Particular solutions in a notched heptagon

The vertices are A(0, 0), B(7, 0), C(9, 3), D(4, 4), E(8, 8), F(4, 8) and G(3, 7), anticlockwise. Enclose the lowest eigenvalues of the continuum −∇² with hard walls.

Bounds are rounded outwards (lower ones down, upper ones up), and the relative error ε is rounded up.

In polar coordinates about a corner, with θ = 0 on the next side and continuous across the polygon, write [ν] = J_ν(0.906r) sin νθ. If ν is a multiple of 180°/angle, this vanishes on both adjacent sides. The sum u of the terms below solves −∇²u = 0.906²u exactly, and is fitted to be small on the walls. Every fit starts from an accurate finite-element estimate of the level.

corner | angle | terms | r, θ at (4, 2) | value there
A | 66.80° | 1.66[2.695] | 4.472, 26.6° | 0.6983
B | 123.69° | 0.33[1.455] − 0.48[2.911] | 3.606, 90.0° | 0.2785
C | 67.62° | −0.69[2.662] | 5.099, 22.6° | −0.2239
D | 303.69° | 0.94[0.593] − 0.83[1.185] + 0.38[1.778] − 0.02[2.371] + 0.52[2.964] − 0.14[3.556] | 2.000, 225.0° | 0.8970
E | 45° | 0.87[4] | 7.211, 56.3° | −0.1655
F | 135° | 0.12[4/3] − 0.79[8/3] − 0.47[4] | 6.000, 45.0° | −0.1470
G | 158.20° | −0.21[1.138] + 0.03[2.276] − 1[3.413] | 5.099, 34.5° | −0.3343

side | u at its midpoint, corner by corner | proved bound on its size along the side
AB | −0.0601 − 0.1490 + 0.1347 + 0.1936 − 0.1307 = −0.0115 | 0.018
BC | −0.230 + 0.213 − 0.029 + 0.053 = 0.007 | 0.032
CD | −0.3029 − 0.0248 − 0.2700 + 0.2249 + 0.3692 = −0.0036 | 0.015
DE | −0.4210 − 0.1756 + 0.3100 + 0.2606 + 0.0265 = 0.0005 | 0.012
EF | −0.075 + 0.075 + 0.117 + 0.137 − 0.260 = −0.006 | 0.021
FG | −0.0419 + 0.0052 − 0.0914 + 0.0113 + 0.1103 = −0.0065 | 0.0078
GA | −0.027 + 0.052 + 0.268 + 0.066 − 0.356 = 0.003 | 0.022

On the disc of radius 1.95 about (4, 2), the angular mean of u is 1.003 J₀(0.906r), whose square integrates to 1.003²π×1.95²(J₀² + J₁²), with J₀ = 0.359 and J₁ = 0.581 at the rim. So ‖u‖ ≥ 2.36. Then ε = (wall maximum)√area/‖u‖ ≤ 0.032√40.5/2.36 ≤ 0.087, and Moler–Payne puts a level between 0.906²/(1 ± ε), in [0.755, 0.900]. It is λ₁, since finite elements prove λ₂ ≥ 1.43. Longer sums, with the wavenumber refitted, give:

terms | relative error ε | lower | upper | time
24 | 0.030 | 0.797 | 0.847 | 0.3 s
32 | 0.0063 | 0.817 | 0.828 | 0.7 s
40 | 0.0017 | 0.8209 | 0.8238 | 0.8 s
48 | 0.00047 | 0.82199 | 0.82277 | 0.7 s

With one corner left out and all 40 terms placed at the others, ε is useless without D (ν = 0.593), 0.025 without B (ν = 1.455), 0.0036 without G (ν = 1.138), 0.0019 without E (ν = 4), 0.0019 without F (ν = 4/3), 0.0017 without A (ν = 2.695) and 0.0017 without C (ν = 2.662).

Higher levels are enclosed in the same way, and numbered by finite-element bounds on their neighbours.

level | the one before ≤ | the next ≥ | ε, 48 terms | enclosure
2 | 0.823 | 1.72 | 0.00043 | 1.4498 to 1.4512
3 | 1.46 | 2.24 | 0.00044 | 1.7597 to 1.7613
4 | 1.77 | 2.43 | 0.0026 | 2.298 to 2.311